A ring of 23 squares around 1/10 of a flux quantum

· · · · A · ·
· B C D E F G
· H I J ○ K ·
L M N ○ ○ O ·
P Q R ○ ○ S ·
· · T U V W ·

A flux f = 1/10 threads the hole ○, and the lettered unit squares are field-free, with Neumann walls. Bound the lowest eigenvalue λ₁ of the continuum magnetic Laplacian.

Bounds, including those on the difference between two levels, are rounded outwards (lower ones down, upper ones up). Gaps and that difference come from the printed bounds.

For an upper bound, let ψ have constant modulus, and let its phase change only across the strips from the hole to the outside: K, O, S, U and V of length 1; AE and DJ of length 2; HIJ, LMN and PQR of length 3. They cross at right angles in J, and add like resistors, to Σ1/length = 7, so λ₁ ≤ (π/5)²/(23×7) ≤ 0.00246.

From below, split ψ into its means on the squares and a remainder, which costs at least π². That gives 1/λ₁ ≤ 1/a + 1/π², where a is the lowest level of the squares' graph Laplacian, with the phase π/5 on TU. Less 0.00141, that matrix has these Gaussian pivots:

square | neighbours | diagonal | pivot
A | E | 0.99859 | 0.999
B | C H | 1.99859 | 1.999
C | B D I | 2.99859 | 2.498
D | C E J | 2.99859 | 2.598
E | A D F | 2.99859 | 1.612
F | E G K | 2.99859 | 2.378
G | F | 0.99859 | 0.578
H | B I M | 2.99859 | 2.377
I | C H J N | 3.99859 | 2.867
J | D I | 1.99859 | 0.921
K | F O | 1.99859 | 1.220
L | M P | 1.99859 | 1.999
M | H L N Q | 3.99859 | 2.894
N | I M R | 2.99859 | 1.820
O | K S | 1.99859 | 1.165
P | L Q | 1.99859 | 1.382
Q | M P R | 2.99859 | 1.436
R | N Q T | 2.99859 | 1.126
S | O W | 1.99859 | 1.117
T | R U | 1.99859 | 1.096
U | T V | 1.99859 | 1.086
V | U W | 1.99859 | 1.078
W | S V | 1.99859 | 4.5×10⁻⁵

All 23 are positive, so a > 0.00141 and λ₁ ≥ 0.00140. On Crouzeix–Raviart triangles of diameter h:

h | edges | Liu's bound | linear Ritz | gap/Ritz | time
1 | 156 | 0.00153 | 0.00187 | 18% | 10 ms
1/2 | 588 | 0.00162 | 0.00176 | 8.0% | 30 ms
1/4 | 2280 | 0.001659 | 0.001712 | 3.1% | 50 ms
1/8 | 8976 | 0.001674 | 0.001696 | 1.3% | 0.2 s

Given Liu's bound on a higher level, Lehmann–Goerisch with quartic elements encloses two.

f | graph bound | given | λ₁ | λ₂ | strips' bound
1/10 | 0.00140 | λ₃ ≥ 0.227 | 0.001684 to 0.001685 | 0.1425 to 0.1426 | π²/4025 ≤ 0.00246
1/5 | 0.00555 | λ₃ ≥ 0.255 | 0.006632 to 0.006633 | 0.1195 to 0.1196 | 4π²/4025 ≤ 0.00981
3/10 | 0.0119 | λ₃ ≥ 0.284 | 0.01439 to 0.01440 | 0.09685 to 0.09686 | 9π²/4025 ≤ 0.0221
2/5 | 0.0196 | λ₃ ≥ 0.309 | 0.02348 to 0.02349 | 0.07838 to 0.07839 | 16π²/4025 ≤ 0.0393
9/20 | 0.0227 | λ₃ ≥ 0.316 | 0.02711 to 0.02712 | 0.07236 to 0.07237 | 81π²/16100 ≤ 0.0497
1/2 | 0.0239 | λ₃ ≥ 0.319 | 0.02858 to 0.02859 | 0.07009 to 0.07010 | π²/161 ≤ 0.0614

At f = 1/2 they avoid crossing by 0.0415 to 0.0416, and the lower quartic state has these probabilities, in percent and uncertified (rounding makes the sum 99.8%):

   ·    ·    ·    ·  4.5    ·    ·
   ·  6.7  6.4  5.7  4.3  3.1  3.0
   ·  6.7  6.4  6.1    ○  1.7    ·
 6.7  6.5  6.2    ○    ○  0.5    ·
 6.6  6.1  5.3    ○    ○ <0.1    ·
   ·    ·  3.9  2.3  0.9  0.2    ·